Young-diagram inequalities for an SU(3) strip with three sites, one triangle and one square per cell

For each n ∈ ℤ, the sites aₙ, bₙ and cₙ have three states (colours), P swaps two sites, and

H = Σₙ [2 [P(aₙ, bₙ) + P(aₙ, cₙ) + P(cₙ, bₙ₊₁)] + 3 [P(aₙ, aₙ₊₁) + P(bₙ, aₙ₊₁)]].

Bound the ground-state energy per cell, e, in exact rationals.

Bounds and percentage ranges are rounded outwards (lower ends down, upper ends up), but values after ≈ are rounded to the nearest. The gap and percentages come from the printed bounds.

Averaged over n, let x = ⟨P(aₙ, bₙ)⟩, y = ⟨P(aₙ, cₙ)⟩, z = ⟨P(aₙ, aₙ₊₁)⟩, u = ⟨P(bₙ, aₙ₊₁)⟩ and v = ⟨P(cₙ, bₙ₊₁)⟩, so that e = 2x + 2y + 3z + 3u + 2v. A block here is two groups of sites, with one coupling inside each and one between them. The sum P(A) of all swaps in a group equals Σ(column − row) over the boxes of its Young diagram, which has at most three rows and is written by row lengths. The swaps across are P(A; B) = P(A ∪ B) − P(A) − P(B), and α⊗β → γ gives the diagrams of A, B and A ∪ B. A block's lowest level is a linear inequality on the means, and a linear program combines these.

Single bonds give x ≥ −1, y ≥ −1, z ≥ −1, u ≥ −1 and v ≥ −1, so e ≥ −2 − 2 − 3 − 3 − 2 = −12. Such blocks of three gain nothing in x, y, z, u and v alone.

Blocks of four sites:
- P(a₁, b₂; c₁, a₂) is least for [11]⊗[2] → [211], at −2 + 1 − 1 = −2, tied with [2]⊗[11] → [211] and [2]⊗[2] → [22], so x + y + z + v ≥ −2 (the last optimum had −4).
- P(a₁, b₁, a₃; a₂) is least for [21]⊗[1] → [211], at −2 − 0 = −2, so 2z + u ≥ −2 (was −3).
Then e = 2(x + y + z + v) + (1/2)(2z + u) + (5/2)u ≥ −4 − 1 − 5/2 = −15/2 = −7.5. An optimal point is x = 0, y = −1/2, z = −1/2, u = −1, v = −1.

Blocks of up to five sites:
- P(c₁, a₂, a₃; b₂) is least for [21]⊗[1] → [211], at −2 − 0 = −2, so x + u + v ≥ −2.
- P(a₁, b₁, c₂, a₃; a₂) is least for [22]⊗[1] → [221], at −2 − 0 = −2, tied with [31]⊗[1] → [311], so y + 2z + u ≥ −2 (was −5/2).
Then e = (x + y + z + v) + (x + u + v) + (y + 2z + u) + u ≥ −2 − 2 − 2 − 1 = −7. An optimal point is x = 0, y = −1, z = 0, u = −1, v = −1. Such blocks of six gain nothing in x, y, z, u and v alone.

Bring in the uncoupled p = ⟨P(cₙ, aₙ₊₂)⟩, which must cancel in the end:
- P(a₁, b₁, b₂, c₂, a₃; a₂) is least for [32]⊗[1] → [321], at 0 − 2 = −2, tied with [41]⊗[1] → [411], so x + y + 2z + u ≥ −2.
- P(c₁, a₂, b₂, b₃, c₃; a₃) is least for [32]⊗[1] → [321], at 0 − 2 = −2, tied with [41]⊗[1] → [411], so x + y + z + u + p ≥ −2.
- 2P(c₁, a₃; b₂) − P(c₁, a₃) is least for [11]⊗[1] → [111], at 2(−3 + 1) − (−1) = −3, tied with [2]⊗[1] → [21], so 2u + 2v − p ≥ −3.
Then e = (x + y + 2z + u) + (2/3)(x + y + z + u + p) + (1/3)(x + y + z + v) + (2/3)(2u + 2v − p) + (1/3)v ≥ −2 − 4/3 − 2/3 − 2 − 1/3 = −19/3 ≈ −6.3333. An optimal point is x = −1/3, y = −1/3, z = −1/3, u = −2/3, v = −1, p = −1/3.

All two-group blocks of up to six among seven consecutive sites (ordered a₁, b₁, c₁, a₂, …), with 18 unknowns, stay at −19/3. The uncoupled p was picked with hindsight, by trying subsets of the means in this program's certificate.

From above, take products of antisymmetrized blocks. A swap is −1 inside one, and between blocks its mean is the chance of equal colours. Periods of 1, 2, 3 and 4 cells were searched.
- Single sites, repeated every two cells: give colour 1 to a₁, c₂, colour 2 to b₁, b₂ and colour 3 to c₁, a₂. Then x = 0, y = 0, z = 0, u = 0 and v = 0, so e ≤ 0.
- Pairs, repeated every two cells: antisymmetrize b₁a₂ in colours {1, 2} and c₁b₂ in colours {1, 2}; give colour 3 to a₁, c₂. Then x = (0 + 1/2)/2 = 1/4, y = 0, z = 0, u = (−1 + 0)/2 = −1/2 and v = (−1 + 0)/2 = −1/2, so e ≤ −2.
- Up to three sites, repeated every cell: antisymmetrize b₁a₂c₂ in a singlet. Then x = 1/3, y = −1, z = 1/3, u = −1 and v = 1/3, so e ≤ −8/3 ≈ −2.6667.

Numerically, weighted clusters of 9 sites certify e ≥ −5.351 (1 s for the best cluster tried), and a matrix-product state of bond dimension 32 certifies e ≤ −5.013 (4 s). The gap between the rational bounds −19/3 and −8/3 is 3.667, about 41% of the best upper bound's depth below the infinite-temperature energy of 4. By the numerical bounds, the rational lower bound's own error is 26 to 37% of that gap.

The matrix-product state has x = −0.2093, y = −0.2786, z = −0.2651, u = −0.6350, v = −0.6689 and p = −0.0571 (uncertified). Its excess over −19/3, which includes its own error, is the sum of each inequality's slack times its multiplier:

inequality | slack | multiplier | product
x + y + 2z + u ≥ −2 | 0.3469 | 1 | 0.3469
x + y + z + u + p ≥ −2 | 0.5549 | 2/3 | 0.3699
x + y + z + v ≥ −2 | 0.5781 | 1/3 | 0.1927
2u + 2v − p ≥ −3 | 0.4493 | 2/3 | 0.2995
v ≥ −1 | 0.3311 | 1/3 | 0.1104

These products, from the rounded means, add up to 1.3194.

With coupling J on the x, y and v bonds, e = Jx + Jy + 3z + 3u + Jv. Leaving out the uncoupled pairs, the inequalities above give:

J | optimal x, y, z, u, v | e ≥
0 to 3/2 | 0, 0, −1/2, −1, −1 | −9/2 − J
3/2 to 6 | 0, −1, 0, −1, −1 | −3 − 2J
6 to 12 | −1, −1, 1, 0, −1 | 3 − 3J